Quantum Max Cut on a graph with 7 vertices and 15 edges

On 7 qubits, hᵢⱼ = (1 − SWAPᵢⱼ)/2 projects on a singlet. Bound the top eigenvalue λ of Σ hᵢⱼ over the 15 edges 1–2, 1–7, 2–3, 2–4, 2–5, 2–6, 2–7, 3–4, 3–7, 4–5, 4–6, 4–7, 5–6, 5–7, 6–7.

Bounds are rounded outwards (lower ones down, upper ones up). Percentages come from the printed bounds, and the share of λ that the matching achieves is rounded down.

Any state's score bounds λ from below. A maximum cut, {1,3,5,6} | {2,4,7}, misses 2–4, 2–7, 4–7, 5–6, and scores 11/2 as a product state. Singlets on the matching 2–6, 3–7, 4–5 leave 1/4 on the other edges, and score 3 + 12/4 = 6.

From above, a star of d edges has Σh ≤ (d+1)/2, so the positive parts of 2⟨h⟩ − 1 form a fractional matching. Its dual, yᵢ + yⱼ ≥ 1 with y = 1/2 on every vertex, gives λ ≤ (15 + 3.5)/2 = 9.25.

Squares of Hermitian operators are nonnegative, and expand by h² = h and {hᵢⱼ, hᵢₖ} = (hᵢⱼ + hᵢₖ − hⱼₖ)/2. Images are under the 4 symmetries generated by (5 6) and (2 7).
  (3 − 2(h₁₂ + h₁₇))² = 9 − 6(h₁₂ + h₁₇) − 2h₂₇, weight 65
  (5 − 2(h₁₂ + h₂₃ + h₂₅ + h₂₆) − h₂₄ − 3h₂₇)² ≤ 25 − 6(h₁₂ + h₂₃ + h₂₅ + h₂₆) − 3.5h₂₄ − 7.5h₂₇ − 3(h₁₇ + h₃₇ + h₅₇ + h₆₇) − (h₃₄ + h₄₅ + h₄₆) − 1.5h₄₇ − 2h₅₆ (non-edges dropped), weight 52, 2 images
  (6 − 3(h₂₃ + h₃₇) − 4h₃₄)² = 36 − 16.5(h₂₃ + h₃₇) − 20h₃₄ − 6(h₂₄ + h₄₇) − 4.5h₂₇, weight 14
  (10 − 4(h₂₄ + h₄₇) − 5(h₃₄ + h₄₅ + h₄₆))² = 100 − 26(h₂₄ + h₄₇) − 30(h₃₄ + h₄₅ + h₄₆) − 10(h₂₃ + h₂₅ + h₂₆ + h₃₇ + h₅₇ + h₆₇) − 8h₂₇ − 12.5(h₃₅ + h₃₆ + h₅₆), weight 16
  (10 − 4(h₂₅ + h₅₇) − 5h₄₅ − 7h₅₆)² = 100 − 32(h₂₅ + h₅₇) − 37.5h₄₅ − 45.5h₅₆ − 10(h₂₄ + h₄₇) − 14(h₂₆ + h₆₇) − 8h₂₇ − 17.5h₄₆, weight 5, 2 images
The weighted sum is ≥ 0, with constant 65×9 + 2×52×25 + 14×36 + 16×100 + 2×5×100 = 6289. Dropping non-edges, each coefficient of −h should reach 859:
  1–2, 1–7: 65×6 + 52×6 + 52×3 = 858, short by 1 each
  2–3, 3–7: 52×6 + 52×3 + 14×16.5 + 16×10 = 859
  2–4, 4–7: 52×3.5 + 52×1.5 + 14×6 + 16×26 + 2×5×10 = 860
  2–5, 2–6, 5–7, 6–7: 52×6 + 52×3 + 16×10 + 5×32 + 5×14 = 858, short by 1 each
  2–7: 65×2 + 2×52×7.5 + 14×4.5 + 16×8 + 2×5×8 = 1181
  3–4: 2×52×1 + 14×20 + 16×30 = 864
  4–5, 4–6: 2×52×1 + 16×30 + 5×37.5 + 5×17.5 = 859
  5–6: 2×52×2 + 16×12.5 + 2×5×45.5 = 863
Since h ≤ 1, λ ≤ (6289 + 6)/859 < 7.3283.

Diagonalization certifies 6.99999 ≤ λ ≤ 7.00001. Measured from the lower end, the stars are 32% off and these squares 4.7%. At level k of a hierarchy, a semidefinite program finds the best sum of squares of degree-k polynomials in Paulis or swaps:
  Pauli level 1 (12 moments): λ ≤ 9.0001, 29% off
  swap level 1 (53 moments): λ ≤ 7.00001, <0.001% off
  Pauli level 2 (53 moments): λ ≤ 7.00001, <0.001% off
  swap level 2 (89 moments, 0.4 s): λ ≤ 7.00001, <0.001% off

Total spin 7/2 scores 0. For each lower total spin S, the top eigenvalue, and its bound from swap level 1 with ⟨hS²⟩ = S(S+1)⟨h⟩ imposed:
  S = 5/2, irrep [6,1], dimension 7 − 1 = 6: 3.5; bound 3.501
  S = 3/2, irrep [5,2], dimension 21 − 7 = 14: 6; bound 6.001
  S = 1/2, irrep [4,3], dimension 35 − 21 = 14: 7; bound 7.001
Only S = 1/2 has a bound reaching λ.

By the printed squares alone, the matching achieves 6/7.3283 ≥ 81.8% of λ.